Stretching zero-point energy of HSF

Consider the 2 bonds of HSF, leaving out all other motion: 1 is S–F (1.632 Å, a = 1.82 Å⁻¹); 2 is S–H (1.347 Å, a = 1.76 Å⁻¹). With Δrᵢ a bond's extension and aᵢ its Morse parameter, let xᵢ = aᵢΔrᵢ ∈ ℝ, pᵢ = −i∂/∂xᵢ and yᵢ = 1 − exp(−xᵢ). Wilson's kinetic matrix and B3LYP/def2-TZVPP force constants, rounded and without couplings under 0.4%, give symmetric matrices g and f. In cm⁻¹, H = p·gp + y·fy, with

p·gp = 4.69p₁² + 53.4p₂² − 0.35p₁p₂,
y·fy = 33300y₁² + 32700y₂² + 800y₁y₂.

Bound its lowest eigenvalue E. All claims are about this model, not about experiment.

Bounds, including any figure marked "at least" or "at most", are rounded outwards (lower ones down, upper ones up); within lower bounds, ε and d·η/2 are rounded up, and the bonds' energies down, while the full N is shrunk slightly. The percentages below come from the printed numbers.

Uncoupled, each bond would be a Morse oscillator with energy √(gᵢᵢfᵢᵢ) − gᵢᵢ/4, in all 394.01986 + 1308.08104 = 1702.10090. Since |2gᵢⱼpᵢpⱼ| ≤ ε(gᵢᵢpᵢ² + gⱼⱼpⱼ²) for ε = |gᵢⱼ|/√(gᵢᵢgⱼⱼ), and likewise for f, paying for the cross terms leaves the shares (0.988, 0.988) of the gᵢᵢ and (0.987, 0.987) of the fᵢᵢ. So E ≥ 389.09 + 1291.72 = 1680.81, and with one quantum in bond 1 the next level is at least 2452.05.

Completing a square with any vector field F(x) gives p·gp ≥ div F − F·g⁻¹F. Take F = N(y − η) for a matrix N with diagonal d, so that div F = Σdᵢ(1 − yᵢ), and put η = f⁻¹d/2. What remains is a quadratic form, and

E ≥ tr N − d·η/2 whenever f − Nᵀg⁻¹N ⪰ 0.

For N = diag(394.8, 1320.9) that matrix has the pivots 62.0, 1.89, and E ≥ 1715.7 − 14.42. The choice N = √(gf) makes the matrix vanish. Its trace is half the sum of the harmonic frequencies 790.3, 2642.8, which before their rounding is at least 1716.54167. It has d = (395.13, 1321.41) and η = (0.00569, 0.0201), whose unrounded values give d·η/2 ≤ 14.42797. A rounded version that passes the test exactly is N = [395.12, −2.24; 9.05, 1321.4], which gives 1702.092.

From above, take the product of exp(−bᵢ(1 − mᵢ)xᵢ + bᵢyᵢ), with b = (84.26, 24.75) and means ⟨y⟩ = m = (0.00569, 0.0201). Its energy is 844.0078 (kinetic) + 843.8062 (variances) + 14.3807 (m·fm). Ritz's method multiplies it by polynomials in y. Each distance below is to the best opposite bound, 1702.113947 or 1702.113949, relative to the anharmonic correction 14.42797.

method | bound | distance | time
N diagonal | ≥ 1701.28 | 5.8% | 20 ms
N full (4 entries) | ≥ 1702.11370 | 0.0017% | 2 ms
degree 0 (1 function) | ≤ 1702.195 | 0.56% | 10 ms
degree 2 (6 functions) | ≤ 1702.1151 | 0.0080% | 10 ms
degree 4 (15 functions) | ≤ 1702.113951 | 2.8×10⁻⁵% | 10 ms
degree 6 (28 functions) | ≤ 1702.113949 | 1.4×10⁻⁵% | 10 ms

Temple's inequality, with the variance 0.0001705 at degree 6 and the next level's bound 2452.05, gives E ≥ 1702.113947. That beats the full N. So 1702.113947 ≤ E ≤ 1702.113949 for HSF, and the uncoupled value is too low by at least 0.013.

Relative to the diagonal, bonds 1 and 2 are coupled by −0.011 in g and 0.012 in f, and their y's have correlation −0.010 in the Ritz state. Ignoring it costs at most 0.84 from below (N diagonal) and at most 0.082 from above (a product).

For other masses, recalculate the full N, and the Ritz value at degree 6 with b and m adapted to the new g. A deuteron on bond 2 makes g₂₂ = 27.51 and 1335.5655 ≤ E ≤ 1335.5659.

Gaps and ratios use the printed bounds unless stated. Intermediate decimals and uncertified values are each rounded from full precision. The final lower bound is from Temple's inequality. The rounded N that is printed proves less.